Grand potential of free fermions on a three-dimensional net with coordination 5 at T = 1/2

The infinite net has sites A and B in each cell (r₁,r₂,r₃). The bonds are A–B, A–B(1,0,0), A–B(0,−1,0), A–B(0,0,−1), A–B(1,−1,0) and their translates, where a bare letter means cell 0. Spinless fermions hop with the one-particle matrix h, whose elements are −1 on every bond, at zero chemical potential. With Boltzmann's constant 1, bound W = −T ln 2 − Ω, where Ω is the grand potential per site.

Bounds are rounded outwards (lower ones down, upper ones up), and the gaps between them come from the printed numbers.

Over h's eigenvalues ε, Ω = ⟨ε⟩/2 − T⟨ln 2cosh(ε/2T)⟩. So W is the mean of g(x) = (1/2) ln cosh(√x) over the spectrum of x = h². As a sum of T ln(1 + x/ν²) over Matsubara frequencies ν, g has derivatives of alternating sign. The largest absolute row sum of h is 5, so x ≤ 25.

Summing the squares in a row of hᵏ gives the diagonal of h²ᵏ.
h²: 5×1² = 5; h⁴: 5² + 4×2² + 12×1² = 53; h⁶: 4×11² + 9² + 5×4² + 8×3² + 8×2² + 12×1² = 761; h⁸: 53² + 4×32² + 12×20² + 20×6² + 10×4² + 16×2² + 12×1² = 12661.

For k = 0, 1, …, the moments mₖ = ⟨xᵏ⟩ begin 1, 5, 53, 761, 12661, 229705, 4410665, 88127485. The means of (25 − x)xᵏ begin 20, 72, 564, 6364, 86820, 1331960.

A Gauss, Radau or Lobatto rule replaces the spectrum by a few weighted nodes with the same moments up to order K, fixing none, one or both ends of x's range as nodes. The others are the roots of a polynomial that is orthogonal under the weight which vanishes at those ends. The rule integrates a Hermite interpolant of g, whose remainder has one sign, so rules with a node at 0 give lower bounds and the others upper bounds.
K = 1: Lobatto gives (4/5) g(0) + (1/5) g(25), so W ≥ 0.430.
   Gauss gives g(5), so W ≤ 0.778.
K = 2: Radau gives (28/53) g(0) + (25/53) g(53/5), so W ≥ 0.604.
   Radau gives (100/107) g(18/5) + (7/107) g(25) ≈ 0.573 + 0.141, so W ≤ 0.714.
K = 3: Lobatto gives (508/1175) g(0) + 0.5354 g(47/6) + (83/2575) g(25) ≈ 0 + 0.565 + 0.069, so W ≥ 0.634.
   Gauss, from the roots of 7x² − 124x + 249, gives 0.7945 g((62 − √2101)/7) + 0.2055 g((62 + √2101)/7) ≈ 0.347 + 0.332, so W ≤ 0.679.
K = 4: Radau, from the roots of 249x² − 5743x + 22978, gives 0.32466 g(0) + 0.55616 g(5.152) + 0.11918 g(17.91) ≈ 0 + 0.441 + 0.211, so W ≥ 0.652.
   Radau, from the roots of 381x² − 5417x + 8757, gives 0.72104 g(1.860) + 0.26223 g(12.36) + 0.016733 g(25) ≈ 0.265 + 0.370 + 0.036, so W ≤ 0.671.
K = 5: Lobatto, from the roots of 8757x² − 166359x + 529124, gives 0.2679 g(0) + 0.55487 g(4.0396) + 0.16655 g(14.958) + 0.01069 g(25) ≈ 0 + 0.3702 + 0.2644 + 0.0230, so W ≥ 0.6576.
   Gauss, from the roots of 373x³ − 11373x² + 83490x − 98534, gives 0.63203 g(1.4547) + 0.30076 g(9.1165) + 0.067206 g(19.919) ≈ 0.1892 + 0.3502 + 0.1267, so W ≤ 0.6661.
K = 6: Radau, from the roots of 492670x³ − 17496057x² + 167342809x − 358472874, gives 0.2068 g(0) + 0.5376 g(3.008) + 0.20950 g(11.535) + 0.04607 g(20.97) ≈ 0 + 0.2881 + 0.2833 + 0.0895, so W ≥ 0.6609.
   Radau, from the roots of 885895x³ − 23225592x² + 144465979x − 147007619, gives 0.5794 g(1.261) + 0.3151 g(7.569) + 0.09882 g(17.39) + 0.006640 g(25) ≈ 0.1537 + 0.3249 + 0.1718 + 0.0143, so W ≤ 0.6647.

Gaps are relative to the last row's midpoint, W ≈ 0.663, and some odd K are skipped.
K | W ≥ | W ≤ | gap/W
6 | 0.6609 | 0.6647 | 0.57%
7 | 0.6620 | 0.6639 | 0.29%
8 | 0.66272 | 0.66353 | 0.12%
10 | 0.66308 | 0.66328 | 0.030%
12 | 0.663169 | 0.663215 | 0.0069%
14 | 0.663187 | 0.663199 | 0.0018%
These rules and 14 exact moments took 0.2 s. The high-temperature series begins 5/4 − 53/24 + 761/90 − 215237/5040 ≈ −35.21, with growing terms. Over a range of T, K = 8 gives:
T | W ≥ | W ≤
2 | 0.284331 | 0.284332
1 | 0.472497 | 0.472505
1/2 | 0.66272 | 0.66353
1/4 | 0.7985 | 0.8061
1/8 | 0.873 | 0.891

The derivatives of ½√x tanh(√x/2T) and of √x alternate too. At K = 14, the first gives the energy −0.90923 ≤ ⟨H − μN⟩ ≤ −0.90911 per site, hence for the entropy s = (⟨H − μN⟩ − Ω)/T, 0.20106 ≤ s ≤ 0.20133. The second gives −0.9734 ≤ Ω ≤ −0.9661 at T = 0.